A lower bound from overlapping impurity models for a C₂₄H₁₄ hydrocarbon with two pentagons and four hexagons in the Hubbard model

The molecule is C₂₄H₁₄, with the SMILES C1=C2C=C3C=C4C5=CC=CC=C5C=C4C=C3C=C2C2=CC=CC=C12. Its 24 carbons, numbered in that order, have one π orbital each, and the 29 bonds are 1–2–…–24, 1–24, 2–18, 4–16, 6–14, 7–12 and 19–24. The Hamiltonian is H = −t Σ hᵢⱼ + U Σ nᵢ↑nᵢ↓, where hᵢⱼ = Σσ (c†ᵢσ cⱼσ + h.c.) hops along a bond. Here t = 1 and U = 2, so energies are in units of t.

We bound E₀, the lowest energy of this finite lattice model with 24 π electrons, by writing H as small impurity models plus free electrons.

Bounds are rounded outwards (lower ones down, upper ones up). Gaps and their percentages come from the printed numbers.

The Hückel levels are −2.560, −2.420, −2.065, −1.722, −1.473, −1.454, −1.249, −1.145, −0.891, −0.879, −0.588, −0.279, 0.028, 0.525, 0.936, 0.939, 1.170, 1.322, 1.441, 1.508, 2.003, 2.182, 2.235 and 2.438, so 24 free electrons close a shell below a gap of 0.307. The best determinant found, which breaks spin symmetry with |n↑ − n↓| up to 0.49, gives −21.518 and a matrix-product state of bond dimension 320 gives E₀ ≤ −22.967. The difference, 1.449, serves as the correlation energy.

Let P be the spin-summed density matrix of free electrons at a temperature τ. For τ = 0.5, the best of seven tried for single atoms, the chemical potential is −0.02 and the occupations, each rounded from its full value, are 1.99, 1.98, 1.97, 1.94, 1.90, 1.89, 1.84, 1.81, 1.70, 1.69, 1.51, 1.25, 0.95, 0.50, 0.26, 0.25, 0.17, 0.13, 0.10, 0.09, 0.03, 0.02 (×2) and 0.01. In P, atom i is tied to just one other orbital, its bath fᵢ ∝ Σ Pᵢⱼcⱼ over j ≠ i. Since 2n↑n↓ = (n − 1)² + (n − 1), we take from H, for each atom, the two-orbital piece (nᵢ − 1)² − vΣσ(c†ᵢσfᵢσ + h.c.) + a(nᵢ − 1) + b(Σσ f†ᵢσfᵢσ − 1), with fᵢ normalized. What remains has no interaction, and the lowest energies of all the parts add up to a lower bound, although the fᵢ overlap. A piece's lowest energy is taken over all electron numbers. Below, fᵢ is row i of 100P, rounded and without its smallest entries, for the first of the equivalent atoms; v, a and b are tuned; and the slack is the piece's mean in the symmetry-averaged trial state less its bound.

atoms | fᵢ ∝ | v | a | b | energy ≥ | slack
1, 13 | 51c₂ + 51c₂₄ − 7c₂₂ − 6c₄ − 6c₁₇ − 6c₁₈ − 6c₁₉ − 5c₂₀ + 3c₁₅ | 0.41 | 0.35 | 0.31 | −0.4613 | 0.124
2, 14 | 52c₃ + 51c₁ + 45c₁₈ − 12c₁₆ − 7c₅ − 7c₂₃ − 6c₁₉ − 6c₂₀ − 5c₂₄ + 3c₁₄ + 3c₂₁ | 0.56 | 0.24 | 0.27 | −0.7267 | 0.070
3, 15 | 52c₂ + 52c₄ − 14c₁₇ − 7c₆ − 7c₂₄ − 5c₁₉ − 4c₁₅ + 3c₁₃ | 0.4 | 0.4 | 0.29 | −0.4454 | 0.090
4, 16 | 52c₃ + 52c₅ + 45c₁₆ − 12c₁₄ − 12c₁₈ − 6c₁ − 5c₇ | 0.58 | 0.24 | 0.22 | −0.7633 | 0.078
5, 17 | 54c₆ + 52c₄ − 14c₁₅ − 8c₈ − 7c₂ − 6c₁₂ − 6c₁₃ − 4c₁₇ + 3c₁₀ | 0.42 | 0.22 | 0.13 | −0.4789 | 0.079
6, 18 | 54c₅ + 45c₁₄ + 44c₇ − 12c₁₆ − 7c₃ − 6c₉ − 6c₁₂ − 6c₁₃ − 4c₁₁ + 3c₁₈ | 0.5 | 0.34 | 0.36 | −0.6182 | 0.078
7, 19 | 53c₈ + 46c₁₂ + 44c₆ − 15c₁₀ − 6c₁₃ − 6c₁₄ − 5c₄ − 5c₁₅ | 0.53 | 0.38 | 0.43 | −0.6725 | 0.080
8, 20 | 58c₉ + 53c₇ − 17c₁₁ − 8c₅ − 6c₁₄ − 5c₁₃ | 0.47 | 0.2 | 0.19 | −0.5648 | 0.057
9, 21 | 58c₈ + 57c₁₀ − 15c₁₂ − 6c₆ + 3c₁₄ | 0.48 | 0.26 | 0.3 | −0.5827 | 0.067
10, 22 | 58c₁₁ + 57c₉ − 15c₇ − 7c₁₃ + 3c₅ | 0.48 | 0.15 | 0.2 | −0.5829 | 0.057
11, 23 | 58c₁₀ + 51c₁₂ − 17c₈ − 7c₁₄ − 4c₆ | 0.44 | 0.28 | 0.31 | −0.5123 | 0.073
12, 24 | 51c₁₁ + 51c₁₃ + 46c₇ − 15c₉ − 7c₁₅ − 6c₅ − 6c₆ − 5c₁₄ | 0.57 | 0.16 | 0.25 | −0.7463 | 0.067

The 24 pieces add up to at least −14.3106. H's one-body matrix less theirs has eigenvalues e = −2.082, −1.956, −1.478, −1.222, −1.011, −0.933, −0.869, −0.711, −0.512, −0.495, −0.356 (twice), −0.353, −0.352, −0.349, −0.347, −0.320, −0.304, −0.208, −0.149, 0.102, 0.331, 0.365 and 0.608, and the remainder is Σ e(n − 1) over those orbitals. With 24 electrons Σ e(n − 1) is at least −11.006, so E₀ ≥ −11.006 − 14.3106 = −25.3166. The 24 pieces' slacks add up to 1.840, which is 78% of the 2.3496 between this and the upper bound. The pieces take so much hopping that the gap at the Fermi level shrinks from 0.307 to almost nothing in the remainder.

With P unrounded, τ sets how far the baths reach. A piece can also be a bond with its baths (orthogonalized to it and each other), any one-body terms and tuned shares of U. Each bound is found and verified in about 0.7 s for atoms and 3.9 s for bonds, and gaps are shares of the correlation energy.

τ | neighbours' share of Σ Pᵢⱼ², i ≠ j | E₀ ≥ from 24 atoms | gap | E₀ ≥ from 29 bonds | gap
0.1 | 86% | −26.234 | 225% | −24.657 | 117%
0.2 | 89% | −25.786 | 195% | −24.432 | 101%
0.3 | 91% | −25.488 | 174% | −24.257 | 89%
0.5 | 95% | −25.265 | 159% | −24.089 | 77%
0.7 | 97% | −25.380 | 167% | −24.072 | 76%
1 | 99% | −25.690 | 188% | −24.157 | 82%
2 | 99.9% | −26.253 | 227% | −24.371 | 97%

Without baths, the bounds and gaps are −33.391 (719%) for atoms, −30.763 (538%) for bonds, −27.514 (314%) for triples and −25.462 (172%) for connected sets of four. At best, −24.072 ≤ E₀ ≤ −22.967. At other U, the best of those temperatures give:

U | best determinant | E₀ ≤ | τ | E₀ ≥ from atoms | gap | τ | E₀ ≥ from bonds | gap
0.5 | −30.445 | −30.538 | 0.2 | −30.951 | 444% | 0.1 | −30.711 | 186%
1 | −27.438 | −27.817 | 0.3 | −28.811 | 262% | 0.3 | −28.324 | 134%
4 | −12.707 | −15.738 | 1 | −19.889 | 137% | 1 | −17.486 | 58%
8 | −6.635 | −8.854 | 2 | −13.003 | 187% | 2 | −10.381 | 69%